Local energies for the Bose–Hubbard model on the complete bipartite graph of 2 + 3 sites

The bonds ⟨ij⟩ are 1–3, 1–4, 1–5, 2–3, 2–4, 2–5. N bosons have H = −Σ t(bᵢ†bⱼ + bⱼ†bᵢ) + Σ U nᵢ(nᵢ − 1)/2. Enclose the lowest eigenvalue E₀ for
  (a) N = 2; t = 3; U = 4 on sites 1, 2 and −1 elsewhere
  (b) N = 2; t = 1; U = 1
  (c) N = 2; t = 1; U = 12

Bounds are rounded outwards (lower ones down, upper ones up). Percentages come from the rounded numbers as printed.

(a) Use the symmetric wavefunction ψ of the N positions, labelled by the sites' occupations. A hop from a site with n bosons then carries a factor n. No off-diagonal element is positive, so by Perron–Frobenius some ground state is nonnegative and has every symmetry. Up to the site permutations (3 4 5), (1 2) and (3 4), the amplitudes (with their weights) are ψ₁ on 20000 (2), ψ₂ on 11000 (2), ψ₃ on 10100 (12), ψ₄ on 00200 (3), ψ₅ on 00110 (6). The weight w counts the configurations that share an amplitude, times N!/Π nᵢ!. H is symmetric for the squared norm Σ wψ², and ⟨H⟩ = Σ wψ(Hψ)/Σ wψ². On the amplitudes, H acts as
  (Hψ)₁ = 4ψ₁ − 18ψ₃
  (Hψ)₂ = −18ψ₃
  (Hψ)₃ = −3ψ₁ − 3ψ₂ − 3ψ₄ − 6ψ₅
  (Hψ)₄ = −12ψ₃ − ψ₄
  (Hψ)₅ = −12ψ₃
The row sums are −14, −18, −15, −13, −12, so E₀ ≥ −18 (Gershgorin).

For any positive ψ, the lowest level is a weighted average of the entry-by-entry ratios Hψ/ψ, as the overlap of ψ with that nonnegative ground state shows. So the least ratio is a lower bound (Barta), while ⟨H⟩ is an upper bound. ψ = (5, 6, 5, 5, 4) gives Hψ = (−70, −90, −72, −65, −60), with ratios −14, −15, −14.4, −13, −15. The least gives E₀ ≥ −15, and ⟨H⟩ = (−700 − 1080 − 4320 − 975 − 1440)/(50 + 72 + 300 + 75 + 96) = −8515/593 ≤ −14.3591.

ψ = (12, 15, 12, 11, 10) gives Hψ = (−168, −216, −174, −155, −144), with ratios of about −14, −14.4, −14.5, −14.09, −14.4. The least gives E₀ ≥ −29/2 = −14.5, and ⟨H⟩ = (−4032 − 6480 − 25056 − 5115 − 8640)/(288 + 450 + 1728 + 363 + 600) ≤ −14.3840.

ψ = (47, 60, 48, 43, 40) gives Hψ = (−676, −864, −690, −619, −576), with ratios of about −14.38, −14.4, −14.375, −14.40, −14.4. The least gives E₀ ≥ −72/5 = −14.4, and ⟨H⟩ = (−63544 − 103680 − 397440 − 79851 − 138240)/(4418 + 7200 + 27648 + 5547 + 9600) ≤ −14.3854.

Hence −14.4 ≤ E₀ ≤ −14.3854, a gap of 0.11% of the trial energy's depth below the best unsymmetrized configuration (at −1). Numerically (uncertified) E₀ ≈ −14.38545, so the lower bound has over 99% of the slack.

(b) Now
  (Hψ)₁ = ψ₁ − 6ψ₃
  (Hψ)₂ = −6ψ₃
  (Hψ)₃ = −ψ₁ − ψ₂ − ψ₄ − 2ψ₅
  (Hψ)₄ = −4ψ₃ + ψ₄
  (Hψ)₅ = −4ψ₃
The row sums are −5, −6, −5, −3, −4, so E₀ ≥ −6.

ψ = (3, 4, 3, 2, 3) gives Hψ = (−15, −18, −15, −10, −12), with ratios −5, −4.5, −5, −5, −4. The least gives E₀ ≥ −5, and ⟨H⟩ = (−90 − 144 − 540 − 60 − 216)/(18 + 32 + 108 + 12 + 54) = −75/16 = −4.6875.

ψ = (14, 17, 13, 9, 11) gives Hψ = (−64, −78, −62, −43, −52), with ratios of about −4.57, −4.59, −4.77, −4.78, −4.73. The least gives E₀ ≥ −43/9 ≥ −4.7778, and ⟨H⟩ = (−1792 − 2652 − 9672 − 1161 − 3432)/(392 + 578 + 2028 + 243 + 726) ≤ −4.7161.

ψ = (42, 51, 40, 28, 34) gives Hψ = (−198, −240, −189, −132, −160), with ratios of about −4.71, −4.71, −4.725, −4.71, −4.71. The least gives E₀ ≥ −4.725, and ⟨H⟩ = (−16632 − 24480 − 90720 − 11088 − 32640)/(3528 + 5202 + 19200 + 2352 + 6936) ≤ −4.7170.

Hence −4.725 ≤ E₀ ≤ −4.7170, a gap of 0.17% of the trial energy's depth below the best unsymmetrized configuration (at 0). Numerically E₀ ≈ −4.71708, so the lower bound has 99% of the slack.

(c) Now
  (Hψ)₁ = 12ψ₁ − 6ψ₃
  (Hψ)₂ = −6ψ₃
  (Hψ)₃ = −ψ₁ − ψ₂ − ψ₄ − 2ψ₅
  (Hψ)₄ = −4ψ₃ + 12ψ₄
  (Hψ)₅ = −4ψ₃
The row sums are 6, −6, −5, 8, −4, so E₀ ≥ −6.

ψ = (2, 6, 4, 1, 4) gives Hψ = (0, −24, −17, −4, −16), with ratios 0, −4, −4.25, −4, −4. The least gives E₀ ≥ −17/4 = −4.25, and ⟨H⟩ = (−288 − 816 − 12 − 384)/(8 + 72 + 192 + 3 + 96) = −1500/371 ≤ −4.0431.

ψ = (3, 12, 8, 2, 8) gives Hψ = (−12, −48, −33, −8, −32), with ratios −4, −4, −4.125, −4, −4. The least gives E₀ ≥ −33/8 = −4.125, and ⟨H⟩ = (−72 − 1152 − 3168 − 48 − 1536)/(18 + 288 + 768 + 12 + 384) = −996/245 ≤ −4.0653.

ψ = (21, 83, 56, 14, 55) gives Hψ = (−84, −336, −228, −56, −224), with ratios of about −4, −4.05, −4.07, −4, −4.07. The least gives E₀ ≥ −224/55 ≥ −4.0728, and ⟨H⟩ = (−3528 − 55776 − 153216 − 2352 − 73920)/(882 + 13778 + 37632 + 588 + 18150) ≤ −4.0657.

Hence −4.0728 ≤ E₀ ≤ −4.0657, a gap of 0.17% of the trial energy's depth below the best unsymmetrized configuration (at 0). Numerically E₀ ≈ −4.06580, so the lower bound has 99% of the slack.